Casimir bounds for a Heisenberg magnet on an infinite decorated chain of four sites per cell

Site i has spin sᵢ and spin vector Sᵢ (ħ = 1). H is the sum of h over all shifts of the site numbers by multiples of 4. Enclose the ground-state energy per cell, e₀, for
  (a) h = 3S₁·S₃ − S₁·S₄ − S₂·S₃ + 3S₂·S₅ + S₃·S₆, with all spins 1/2
  (b) h = 3S₁·S₃ + 3S₁·S₄ + S₂·S₃ + S₂·S₅ + 2S₃·S₆, with all spins 1
  (c) h = S₁·S₃ + S₁·S₄ + S₂·S₃ + S₂·S₅ + S₃·S₆, with spin 1/2 on sites 1 and 2; 5/2 on sites 3 and 4
  (d) h = S₁·S₃ + S₁·S₄ + S₂·S₃ + S₂·S₅ + S₃·S₆, with spin 1 on sites 1, 2 and 4; 1/2 on site 3

Bounds are rounded outwards (lower ones down, upper ones up). Percentages come from the rounded numbers as printed.

(a) Giving each term its own lowest eigenvalue, e₀ ≥ −23/4. Larger blocks can do better, and the addition of angular momenta solves some of them. Translates of a term count as the same term.

If the spins of two groups of sites add up to p ≥ q, the scalar product of their spin vectors is at least −q(p + 1). Allowing stars (a site with some of its neighbours), write h as the sum of the left sides in
  −S₁·S₄ ≥ −1/4
  −S₂·S₃ ≥ −1/4
  (5/2)S₅·(S₂ + S₇) ≥ −(5/2)·(1/2)·2 = −5/2
  (1/2)S₆·(S₃ + S₉) ≥ −(1/2)·(1/2)·2 = −1/2
  (1/2)S₃·(S₁ + S₆) ≥ −1/2
The shared terms add up: 5/2 + 1/2 = 3 for S₂·S₅, S₁·S₃; 1/2 + 1/2 = 1 for S₃·S₆. So e₀ ≥ −4.

For an upper bound, take the state, repeated every four sites, with
  S₂ + S₇ (spin 1) and S₅ + S₈ (spin 1) coupled to spin 0, with scalar product −2
In a group of sites at its largest spin p, Sᵢ acts as sᵢ/p times the group's spin, and an inner bond gives sᵢsⱼ. A bond between separate factors of the state gives ⟨Sᵢᶻ⟩⟨Sⱼᶻ⟩. This gives ⟨h⟩ = 3·(−1/2) − 1/4 + 3·(−1/2) = −13/4 = −3.25.

Hence −4 ≤ e₀ ≤ −3.25, a gap of 23% of the trial energy's depth below the spectrum's mean (at 0). A ring of 12 sites gives −3.355 (uncertified).

(b) Term by term, e₀ ≥ −20.

Allowing stars, write h as the sum of the left sides in
  2S₁·S₄ ≥ −2·1·2 = −4
  S₅·(S₂ + S₇ + S₈) ≥ −1·4 = −4
  S₃·(S₁ + S₆) ≥ −1·3 = −3
  S₃·(S₁ + S₂ + S₆) ≥ −4
Here 2 + 1 = 3 for S₁·S₄; 1 + 1 + 1 = 3 for S₁·S₃; 1 + 1 = 2 for S₃·S₆. So e₀ ≥ −15.

For an upper bound, take the state, repeated every four sites, with
  S₃ + S₄ (spin 2) and S₁ + S₆ (spin 2) coupled to spin 0, with scalar product −6
This gives ⟨h⟩ = 3·(−3/2) + 3·(−3/2) + 2·(−3/2) = −12.

Hence −15 ≤ e₀ ≤ −12, a gap of 25% of the trial energy's depth below the spectrum's mean (at 0). A ring of 8 sites gives −12.024.

(c) Term by term, e₀ ≥ −31/4.

Allowing stars, write h as the sum of the left sides in
  S₁·(S₃ + S₄) ≥ −(1/2)·6 = −3
  S₆·(S₃ + S₇ + S₉) ≥ −(1/2)·(13/2) = −13/4
So e₀ ≥ −25/4 = −6.25.

For an upper bound, take the state, repeated every four sites, with
  S₁ + S₂ (spin 1) and S₃ + S₄ (spin 5) coupled to spin 4 up, with scalar product −6 and ⟨S₁ᶻ⟩ = ⟨S₂ᶻ⟩ = −2/5, ⟨S₃ᶻ⟩ = ⟨S₄ᶻ⟩ = 12/5
The moments follow from a rule: if spins p and q are coupled to total spin S with Sᶻ = S, the first has the mean z component [S(S+1) + p(p+1) − q(q+1)]/(2S + 2). This gives ⟨h⟩ = −3/2 − 3/2 − 3/2 + (−2/5)·(−2/5) + (12/5)·(−2/5) = −53/10 = −5.3.

Hence −6.25 ≤ e₀ ≤ −5.3, a gap of 18% of the trial energy's depth below the spectrum's mean (at 0).

(d) Term by term, e₀ ≥ −7.

Allowing stars, write h as the sum of the left sides in
  S₅·(S₂ + S₇ + S₈) ≥ −1·(7/2) = −7/2
  S₃·(S₂ + S₆) ≥ −(1/2)·3 = −3/2
So e₀ ≥ −5.

For an upper bound, take the state, repeated every four sites, with
  S₂ + S₈ (spin 2) and S₃ + S₅ (spin 3/2) coupled to spin 1/2 up, with scalar product −9/2 and ⟨S₂ᶻ⟩ = ⟨S₈ᶻ⟩ = 1/2, ⟨S₃ᶻ⟩ = −1/6, ⟨S₅ᶻ⟩ = −1/3
This gives ⟨h⟩ = (−1/3)·(−1/6) − 3/2 − 3/4 − 3/2 + (−1/6)·(1/2) = −34/9 ≤ −3.7777.

Hence −5 ≤ e₀ ≤ −3.7777, a gap of 32% of the trial energy's depth below the spectrum's mean (at 0). A ring of 8 sites gives −4.060.